Is there a bond in the 14qσ state of CH⁶⁺?

An electron in ℝ³ has H = −½Δ − 6/r_A − 1/r_B in atomic units, with A and B fixed R apart. In ξ = (r_A+r_B)/R and η = (r_B−r_A)/R, the level that becomes 14q in the united atom, 14qσ, has axial angular momentum m = 0, one node in ξ and 12 nodes in η. With its energy E(R), does W = E + 6/R have a well, or dip under its limit at infinite R?

Bounds are rounded outwards (lower ones down, upper ones up), with the well's depth rounded down and distances after "good to" up. The percentage comes from the printed numbers.

The levels 2sσ, 3pσ, … differ only in η nodes and never cross. At large R the first 12 go to A's n = 2 to 12 and B's n = 2, so 14qσ ends at −18/169 on A, with n = 13 and parabolic numbers n₁ = 1, n₂ = 11. There W ≈ −18/169 + 5/R − 65/(2R²) − 1014/R³ (uncertified), which repels at long range through the charges 1 and 5 of the fragments.

With E = −2p²/R², 2r_Ar_B(H−E) is the sum of X = −∂(ξ²−1)∂ + p²(ξ²−1) − 7Rξ on ξ > 1 and Y = −∂(1−η²)∂ + p²(1−η²) − 5Rη on |η| < 1. X's second eigenvalue α and Y's 13th β grow with p and cancel at the level, so 14qσ lies above a trial energy exactly when α + β > 0 there. On Laguerre and Legendre series, X and Y are diagonal plus a sum of squares. Dropping the squares beyond a cut gives exact floors under α and β, and zeroing the coefficients beyond it gives ceilings.
An uncertified scan of the curve suggests three distances, and their energies the trial value W = −0.0562, where p² = 3R + 0.0281R²:
R = 60, p² ≈ 281.16: α ≥ −358 and β ≥ 361, so α + β ≥ 3.
R = 70, p² ≈ 347.69: α ≤ −418.5 and β ≤ 418.3, so α + β ≤ −0.2.
R = 80, p² ≈ 419.84: α ≥ −479.0 and β ≥ 479.3, so α + β ≥ 0.3.
So W is under −0.0562 at 70 but above it at 60 and 80, and has a minimum between. Shorter cuts at N Laguerre and L Legendre terms show how many that takes:
N | L | W(60) ≥ | W(70) ≤ | W(80) ≥ | well? | time
3 | 20 | −0.13367 | −0.04106 | −0.35424 | undecided | 9 ms
3 | 23 | −0.10400 | −0.04970 | −0.18994 | undecided | 10 ms
4 | 26 | −0.05763 | −0.05616 | −0.11931 | undecided | 9 ms
4 | 29 | −0.05588 | −0.05634 | −0.07053 | undecided | 10 ms
5 | 32 | −0.05413 | −0.05640 | −0.05600 | yes | 20 ms
6 | 32 | −0.05409 | −0.05640 | −0.05597 | yes | 20 ms

Closer triples narrow it. W(66) is at least 0.00024 under W(64) and 1.2×10⁻⁵ under W(68). W(66.8) is at least 1.7×10⁻⁷ under W(66.6) and 1.2×10⁻⁶ under W(67). W(66.72) is at least 9.1×10⁻⁹ under W(66.7) and 6.3×10⁻⁹ under W(66.74). So a minimum lies within 0.02 of 66.72, where W ≤ −0.056524.

Here are more enclosures along 14qσ. The kinetic energy T, and W's slope, which the virial theorem gives as −(W+T)/R from unrounded values, are uncertified.
R | E | W + 18/169 | T | slope
40 | [−0.1643, −0.1642] | [0.0922, 0.0924] | 0.179 | −0.0041
53 | [−0.16000, −0.15999] | [0.05971, 0.05973] | 0.119 | −0.0014
66 | [−0.14743, −0.14742] | [0.04998, 0.05000] | 0.0588 | −3.5×10⁻⁵
86.2 | [−0.12544, −0.12543] | [0.05067, 0.05069] | 0.0559 | −1.1×10⁻⁶
110 | [−0.11938, −0.11937] | [0.04167, 0.04169] | 0.101 | −0.00033
170 | [−0.1138, −0.1137] | [0.0280, 0.0282] | 0.105 | −0.00015

To cover the gaps between these points, note that the product RE falls as R grows, with slope −T. So a floor under E at R keeps W ≥ −0.0571 inwards as far as (RE + 6)/(−0.0571):
E(86.2) ≥ −0.1255 gives RW ≥ −4.8181, good to 84.4.
E(84.4) ≥ −0.127 gives RW ≥ −4.7188, good to 82.7.
E(82.7) ≥ −0.1285 gives RW ≥ −4.62695, good to 81.1.
E(81.1) ≥ −0.13 gives RW ≥ −4.543, good to 79.6.
E(79.6) ≥ −0.1314 gives RW ≥ −4.45944, good to 78.1.
E(78.1) ≥ −0.1329 gives RW ≥ −4.37949, good to 76.7.
E(76.7) ≥ −0.1344 gives RW ≥ −4.30848, good to 75.5.
E(75.5) ≥ −0.13561 gives RW ≥ −4.238555, good to 74.3.
E(74.3) ≥ −0.13695 gives RW ≥ −4.175385, good to 73.2.
E(73.2) ≥ −0.13821 gives RW ≥ −4.116972, good to 72.2.
In all, 28 steps reach 0, the shortest 0.66 long at R = 66.5. W ≥ −0.05665 takes 64 steps (0.7 s). W ≥ −0.05654 takes 175 steps (2.0 s).

So the least W for R ≤ 86.2 is in [−0.05654, −0.056524], a gap of 2.3% of the depth 0.000694 that comes next. Leaving the well outwards costs at least 0.000694 hartree, as W(86.2) ≥ −0.05583. Its bottom is at least 0.049 above −18/169, so this well is only metastable.